Charge transfer with four strictly correlated electrons on 7 sites of a body-centred cubic lattice

A finite lattice model has four electrons, at most one per site. With coordinates in units of 1/√3, the sites are A (1,0,0), B (0,1,1), C (1,0,2), D (1,2,2), E (0,1,3), F (1,0,4), G (1,2,4). The Coulomb pair energy 60/r is rounded to w = 60, 52, 37, 31, 26, 23 at squared distances r² = 1, 4/3, 8/3, 11/3, 16/3, 20/3. For 0 ≤ x ≤ 0.6 the mean occupations are ρ = A 0.6, B 1 − x, C 0.6, D 0.7 − x, E 0.4 + x, F 0.4, G 0.3 + x. A plan is a mixture of configurations (lists of occupied sites) with these means, and V(x) is the least mean repulsion of any plan.

The pair energies are
   B  C  D  E  F  G
A 60 52 37 31 26 23
B    60 60 52 31 31
C       52 60 52 37
D          60 37 52
E             60 60
F                52

Lower bounds. For a potential u on the sites, let c be the least of repulsion minus summed u over the 35 configurations. Averaging over a plan gives V(x) ≥ c + Σ u_i ρ_i(x), a line of slope u_E + u_G − u_B − u_D. Each u below is optimal at the stated x, and a configuration that attains c is in brackets.
1. At x = 0, u = (17, 66, 58, 43, 52, 3, 0) has c = 315 − 193 = 122 (ABCE) and Σuρ = 163.1 − 57x, so V ≥ 285.1 − 57x.
2. At x = 0.6, u = (0, 37, 43, 29, 66, 29, 27) has c = 257 − 130 = 127 (ABEG) and Σuρ = 129.2 + 27x, so V ≥ 256.2 + 27x.
3. Lines 1 and 2 cross at x ≈ 0.34, where u = (1, 38, 44, 29, 40, 3, 0) has c = 260 − 82 = 178 (ABEF) and Σuρ = 102.5 − 27x, so V ≥ 280.5 − 27x.
4. Lines 1 and 3 cross at x ≈ 0.15, where u = (3, 39, 45, 29, 39, 3, 0) has c = 263 − 87 = 176 (ABCG) and Σuρ = 104.9 − 29x, so V ≥ 280.9 − 29x.

Upper bounds. At both ends, and wherever the highest line changes, a plan attains it:
x = 0: 0.4 BCDF + 0.3 ABDE + 0.2 ABCG + 0.1 ABEG costs 0.4·292 + 0.3·300 + 0.2·263 + 0.1·257 = 285.1.
Lines 1 and 4, x = 4.2/28 = 0.15: 0.4 ABEG + 0.4 BCDF + 0.15 ACDE + 0.05 ABCG costs 0.4·257 + 0.4·292 + 0.15·292 + 0.05·263 = 276.55.
Lines 4 and 3, x = 0.4/2 = 0.2: 0.4 ABEG + 0.3 BCDF + 0.2 ACDE + 0.1 BCFG costs 0.4·257 + 0.3·292 + 0.2·292 + 0.1·263 = 275.1.
Lines 3 and 2, x = 24.3/54 = 0.45: 0.25 ADEF + 0.25 BCEG + 0.2 ACEG + 0.15 ABEG + 0.15 BCFG costs 0.25·251 + 0.25·300 + 0.2·263 + 0.15·257 + 0.15·263 = 268.35.
x = 0.6: 0.5 ACEG + 0.3 BEFG + 0.1 ADEF + 0.1 BCEG costs 0.5·263 + 0.3·286 + 0.1·251 + 0.1·300 = 272.4.
Mixing neighbouring plans attains it in between, so V is exact throughout. Its greatest sag below its end-to-end chord is 7.23, and relative to that the largest gap was 79% with 2 lines and 1.3% with 3.

At a kink two potentials are optimal, so their difference stops a combination of counts n from fluctuating:
x | slope | in every optimal plan
0.15 | −57 → −29 | 14n(FG) + n(CE) − 13n(B) = 2, and also n(ABD) = 2
0.2 | −29 → −27 | n(E) − n(BC) − 2n(A) = −2, and also n(ABC) = 2
0.45 | −27 → 27 | 28n(G) + 27n(EF) + n(D) = 55, and also n(EFG) = 2
For any bias b between −27 and 27, V(x) − bx is least at x = 0.45.